²¹O in the d5/2–s1/2–d3/2 shell model with a surface delta force, spin 1/2

²¹O is modelled as five neutrons outside an inert ¹⁶O core, in the finite basis of the orbits 0d5/2, 1s1/2 and 0d3/2 at ε = 0, 0.9 and 5.1 MeV. They interact only through the surface delta force −4πA δ(Ω₁₂), with all radial integrals set to 1 and A = 0.7 MeV. Bound E, the lowest of the 15 levels with spin I = 1/2.

Bounds are rounded outwards (lower ones down, upper ones up). Gaps come from the printed numbers.

Diagonal elements of the interaction V, in MeV:
d5/2–d5/2, J = 0, 2, 4: −2.10, −0.48, −0.20
d5/2–s1/2, J = 2, 3: −0.84, 0
d5/2–d3/2, J = 1…4: 0, −0.24, 0, −0.80
s1/2–s1/2, J = 0: −0.70
s1/2–d3/2, J = 1, 2: 0, −0.56
d3/2–d3/2, J = 0, 2: −1.40, −0.28
Between J = 0 pairs in d5/2, s1/2, d3/2, V ≈ [−2.10, −1.21, −1.71; −1.21, −0.70, −0.99; −1.71, −0.99, −1.40].

Average over all determinants of (d5/2)⁵. Pair counts times means of the unrounded V are 10·(−0.420) for d5/2–d5/2. With Σε = 0, this centroid, taken without regard to spin, is −4.20.

H is the sum over 10 pairs of V + (ε₁ + ε₂)/4, whose lowest eigenvalues are at least −3.535 (J = 0), −1.786 (J = 2), −0.386 (J = 4) and 0.084 (J = 2). So E ≥ 10·(−3.535) ≥ −35.35. By Sasaki's bound one pair state holds at most (5 − 1)/2 = 2 pairs, so filling the multiplets gives E ≥ 2·(−3.535) + 8·(−1.786) ≥ −21.36.

Minimizing ⟨H⟩ over two-body density matrices that obey necessary conditions gives a lower bound. Coupled to good angular momentum, the matrix has 30 entries, with ⟨I²⟩ = 3/4. D, Q and G require ⟨O†O⟩ ≥ 0 for O = aa, a†a† and a†a, and T1 and T2 require ⟨O†O + OO†⟩ ≥ 0 for a†a†a† and a†a†a, in blocks labelled by the rank of O. Where a row's optimum clearly violates a block not yet imposed, one is named.
conditions | blocks, largest size | E ≥ | gap | violated eigenvalue | time
D | 5, 5 | −19.08 | 328% | G(1): −1.7 | 20 ms
DQ | 10, 5 | −19.06 | 327% | G(1): −1.6 | 30 ms
DG | 11, 8 | −6.85 | 37% | T1(5/2): −0.023 | 40 ms
DQG | 16, 8 | −6.85 | 37% | T1(5/2): −0.023 | 40 ms
+T1 | 22, 10 | −6.84 | 36% | T2(1/2): −0.015 | 60 ms
+T2 | 29, 32 | −6.76 | 35% | – | 0.2 s
From above, diagonalization (119 states, 40 ms) gives −5.31. So −6.76 ≤ E ≤ −5.31 MeV, with the lower bound from the +T2 row, whose own certificate isn't printed. Gaps to that upper bound are shares of 4.20 MeV, the depth of V's lowest eigenvalue.

In the trial state, the DQG certificate's squares make up its gap of 1.54 MeV (G 94%, D 6%). Of its 6 G blocks, these matter most. Listed, from unrounded values, are the lowest eigenvalue at the DQ optimum, the MeV lost if the block is dropped, its squares' value in the trial state, and the main transitions in its leading square.
block | eigenvalue | loss | value | transitions
(1) | −1.56 | 2.5 | 0.37 | 86% d3/2→d5/2, 4% d5/2→d3/2
(3) | −0.79 | 0.62 | 0.74 | 33% d3/2→d5/2, 31% s1/2→d5/2, 22% d5/2→d5/2
(2) | −0.79 | 0.048 | 0.34 | 51% d3/2→d5/2, 35% d3/2→s1/2, 5% s1/2→d5/2

The orbits' occupations (uncertified), and the number of pairs in the fullest J = 0 state:
optimum | d5/2 | s1/2 | d3/2 | pairs
DQ | 2.86 | 1.04 | 1.10 | 5.47
DQG | 4.28 | 0.59 | 0.13 | 1.49
+T1 | 4.19 | 0.68 | 0.13 | 1.52
+T2 | 4.24 | 0.64 | 0.13 | 1.49
diagonalization | 3.90 | 0.99 | 0.10 | 1.32

The lowest level of each of these spins, with the same H, has these two lower bounds and upper bound:
I | DQG | +T2 | E ≤
1/2 | −6.85 | −6.76 | −5.31
3/2 | −6.63 | −6.44 | −4.53
5/2 | −6.23 | −5.86 | −5.31
7/2 | −5.52 | −4.87 | −3.88
9/2 | −4.35 | −3.18 | −2.82
11/2 | −2.73 | −0.77 | 0.55
13/2 | −0.50 | 2.46 | 2.48
These figures can't order I = 3/2 or 5/2 against I = 1/2. Above the I = 1/2 level, I = 7/2 lies at 0.44 to 2.88, I = 9/2 lies at 2.13 to 3.94 and I = 11/2 lies at 4.54 to 7.31 MeV, and I = 13/2 lies above it too.